16 strictly correlated electrons in a power-law cloud with a dome-shaped core

In continuous three-dimensional space, 16 electrons have a density ρ that is the sum of a part ∝ (1 − r²/4)³ for r < 2, holding 1, and a part ∝ (1 + r²/100)⁻⁵, holding 15. Pairs at distance d repel with w = 1/d. V is the least mean repulsion of any plan, a joint distribution of the 16 positions with density ρ.

Bounds on V are rounded outwards (lower ones down, upper ones up), and percentages come from the printed numbers unless stated otherwise.

A first bound uses only ∫r²ρ = 1·(12/11) + 15·60 = 9912/11. As Σ_{i<j} d² = 16Σ|r_i|² − |Σr_i|², the mean d² of the 120 pairs is at most (2/15)·(9912/11) ≈ 120, and since w is falling and convex in d², V is at least 120 times w at that d²: V ≥ 10.9.

Upper bounds. The mean number N(r) within r is 1, 2, … at r = 1.33, 2.44, 3.20, 3.80, 4.33, 4.84, 5.34, 5.85, 6.38, 6.96, 7.61, 8.36, 9.30, 10.6, 12.7. Cut ρ into 1600 thin shells of equal weight, deal them into 100 equally likely configurations, optimize each one's angles and rotate it at random. Placing electrons at N(r) = t, 1 + t, 2 + t, … for 0 < t < 1 gives V ≤ 14.9709, the zigzag t, 2 − t, 2 + t, 4 − t, 4 + t, … gives 14.9294, and annealing the deal gives 14.9258 (8 s).

Lower bounds. Suppose w ≥ g = u(r) + u(r′) + Σ_{l≤L} K_l(r, r′) P_l(cos θ) at all radii and mutual angles θ, where each kernel K_l is positive semidefinite. Summed over all pairs and self-pairs, its term is a sum of squared multipole moments, which average at least those of ρ (zero for l > 0). So V ≥ 15∫ρu + ½∬ρρK₀ − ½Σ∫ρK_l(r, r). A semidefinite program finds g in 20 radial splines, and interval arithmetic checks it everywhere, lowering it slightly where needed. Gaps to the best plan are relative to its repulsion:
L | unknowns | V ≥ | gap | time | g at r = r′ = 5.8
0 | 210 | 11.2625 | 25% | 6 s | 0.0862
1 | 420 | 14.2144 | 4.8% | 12 s | 0.1215 + 0.0523 cos θ
2 | 630 | 14.7239 | 1.4% | 16 s | 0.1323 + 0.0682 cos θ + 0.0221 P₂
3 | 840 | 14.8953 | 0.20% | 18 s | 0.1398 + 0.0826 cos θ + 0.0385 P₂ + 0.0128 P₃
4 | 1050 | 14.9118 | 0.094% | 20 s | 0.1422 + 0.0872 cos θ + 0.0447 P₂ + 0.0175 P₃ + 0.0039 P₄
6 | 1470 | 14.9123 | 0.090% | 28 s | 0.1422 + 0.0872 cos θ + 0.0447 P₂ + 0.0175 P₃ + 0.0039 P₄
Terms of g under 0.00005 in size are left out.

So 14.9123 ≤ V ≤ 14.9258. What follows is uncertified. In the best plan, multipole fluctuations account for 4% of the unrounded gap (l = 1), 8% (l = 2), 3% (l = 3) and 7% (l = 4). The rest is any other l, w − g on the plan's pairs, and discretization.

The bound's derivative approximates the Kantorovich potential v = δV/δρ; a trap −v would balance the repulsion. The last three columns are averages over the best plan, for an electron at r and for the count within r:
r | N(r) | ρ | v − v(18) | r² × outward force | distance to nearest neighbour | count's variance
0.64 | 0.20 | 0.16 | 2.33 | 0.05 | 2.8 | 0.2
1 | 0.59 | 0.10 | 2.27 | 0.18 | 2.6 | 0.2
2.7 | 2.30 | 0.014 | 1.86 | 1.83 | 3.2 | 0.3
3.7 | 3.83 | 0.010 | 1.62 | 3.19 | 3.8 | 0.2
4.6 | 5.53 | 0.0075 | 1.42 | 4.58 | 4.2 | 0.9
5.4 | 7.13 | 0.0054 | 1.26 | 5.82 | 4.6 | 0.2
6.3 | 8.85 | 0.0037 | 1.08 | 7.12 | 5.4 | 1.4
7.3 | 10.54 | 0.0023 | 0.916 | 8.42 | 5.9 | 0.6
8.5 | 12.16 | 0.0013 | 0.740 | 9.78 | 6.7 | 0.7
10 | 13.59 | 0.00061 | 0.557 | 11.05 | 7.6 | 0.5
14 | 15.33 | 8.6×10⁻⁵ | 0.213 | 13.00 | 10 | 0.2
18 | 15.80 | 1.4×10⁻⁵ | 0 | 14.02 | 14 | 0.2

How closely the rounded series for g follow w at r = r′ = 5.8:
θ | w | L = 1 | L = 2 | L = 4 | L = 6
15° | 0.6605 | 0.1720 | 0.2181 | 0.2834 | 0.2834
30° | 0.3331 | 0.1668 | 0.2052 | 0.2514 | 0.2514
45° | 0.2253 | 0.1585 | 0.1860 | 0.2104 | 0.2104
60° | 0.1724 | 0.1477 | 0.1636 | 0.1714 | 0.1714
75° | 0.1416 | 0.1350 | 0.1411 | 0.1414 | 0.1414
90° | 0.1219 | 0.1215 | 0.1213 | 0.1213 | 0.1213
105° | 0.1087 | 0.1080 | 0.1058 | 0.1084 | 0.1084
120° | 0.0995 | 0.0954 | 0.0954 | 0.0995 | 0.0995
150° | 0.0892 | 0.0762 | 0.0870 | 0.0890 | 0.0890
180° | 0.0862 | 0.0692 | 0.0862 | 0.0861 | 0.0861

Each program's dual is a relaxed pair distribution. In any plan 16 + 2⟨Σ_{i<j} P_l(cos θ)⟩ is a mean square, but these distributions need to keep it nonnegative only for l ≤ L:
l | L = 1 | L = 2 | L = 4 | L = 6 | plan
1 | 0.1 | 0.3 | 0.3 | 0.3 | 0.1
2 | −97 | 0.8 | 1.2 | 1.2 | 1.8
3 | 36 | −84 | 3.0 | 3 | 6
4 | 94 | 97 | 8 | 7 | 3
5 | −8 | −0.5 | 15 | 15 | 10
6 | −39 | 65 | 48 | 52 | 37